43 electrons in a two-dimensional parabolic dot

N = 43 electrons have H = Σ½(pᵢ² + rᵢ²) + ΣV(rᵢⱼ) on ℝ², in oscillator units, with V = 1/r for each of 903 pair distances r. The ratio of the oscillator length to the effective Bohr radius is thus 1. E is the ground-state energy.

Bounds are rounded outwards (lower ones down, upper ones up). Gaps come from the printed numbers.

Filling shells gives 2 × 1 + 4 × 2 + 6 × 3 + 8 × 4 + 10 × 5 + 12 × 6 + 1 × 7 = 189 for V = 0, of which 188 is internal. Keeping fractions x of the internal kinetic energy and y of the trap leaves 188√(xy).

Tangent: convexity in r² gives 1/r ≥ 3/(2 × 4) − r²/(2 × 4³). Over 903 pairs that uses 43 × 1/4³ = 0.67188 of the trap, so E ≥ 1 + 188√0.32812 + 1354.5/4, at least 447.31.

Pairs: give them 0.1 of the kinetic energy and 0.7 of the trap, as 0.2p²/43 + 0.7r²/86 + 1/r each. Its levels are certified to be at least 0.3908 if even and 0.3911 if odd, and the Young diagram [2²¹,1] allows the most even pairs, (903 − 420)/2 = 241.5. So E ≥ 1 + 188√(0.9 × 0.3) + 241.5 × 0.3908 + 661.5 × 0.3911 ≥ 451.77. Giving them everything, as Hall and Post do, yields 426.36.

Onsager: centre a countercharge 43 on the centre of mass, ρ = 0, with surface density ∝ √(5.15² − ρ²). In the plane its potential is at least 32.25π(1 − ρ²/53.045)/5.15, and its self-energy is 554.7π/5.15. Spreading each electron on a sphere of radius 5.15/√129 costs at most √129/5.15. As field energy is positive, ΣV + 0.74175 × ½Σρᵢ² ≥ 1 × (507.565 − 94.832) up to rounding, so E ≥ 1 + 188√0.25825 + 412.733, at least 509.27.

From above, average the C(14, 1) determinants of least quanta at internal frequency Ω. By relative quanta q, with 1/r in units of √(πΩ/2):
q | pairs | ⟨1/r⟩ | product
0 | 25585/512 | 1 | 49.971
1 | 25755/128 | 1/2 | 100.605
2 | 37353/512 | 1/2 | 36.478
3 | 52881/256 | 3/8 | 77.462
4 | 15565/256 | 3/8 | 22.800
5 | 4743/32 | 5/16 | 46.318
6 | 9681/256 | 5/16 | 11.818
7 | 10071/128 | 35/128 | 21.514
8 | 8469/512 | 35/128 | 4.523
9 | 3285/128 | 63/256 | 6.316
10 | 1749/512 | 63/256 | 0.841
11 | 297/256 | 231/1024 | 0.262
The sum is 378.908, so the energy is 1 + 94(Ω + 1/Ω) + 474.891√Ω, and Ω = 0.46 gives E ≤ 570.68.

Relative to the shift 570.68 − 189, the gaps are 32% for the tangent, 31% for pairs and 16% for Onsager, so 509.27 ≤ E ≤ 570.68.

For other N:
N | free | tangent point | tangent bound | radius | Onsager | Ω | upper
21 | 65 | 3.25 | 137.80 | 4.2 | 146.63 | 0.51 | 171.96
42 | 182 | 3.95 | 430.11 | 5.1 | 488.75 | 0.46 | 548.35
44 | 196 | 4 | 464.75 | 5.2 | 530.06 | 0.46 | 593.30
86 | 534 | 4.9 | 1396.32 | 6.35 | 1673.49 | 0.42 | 1816.38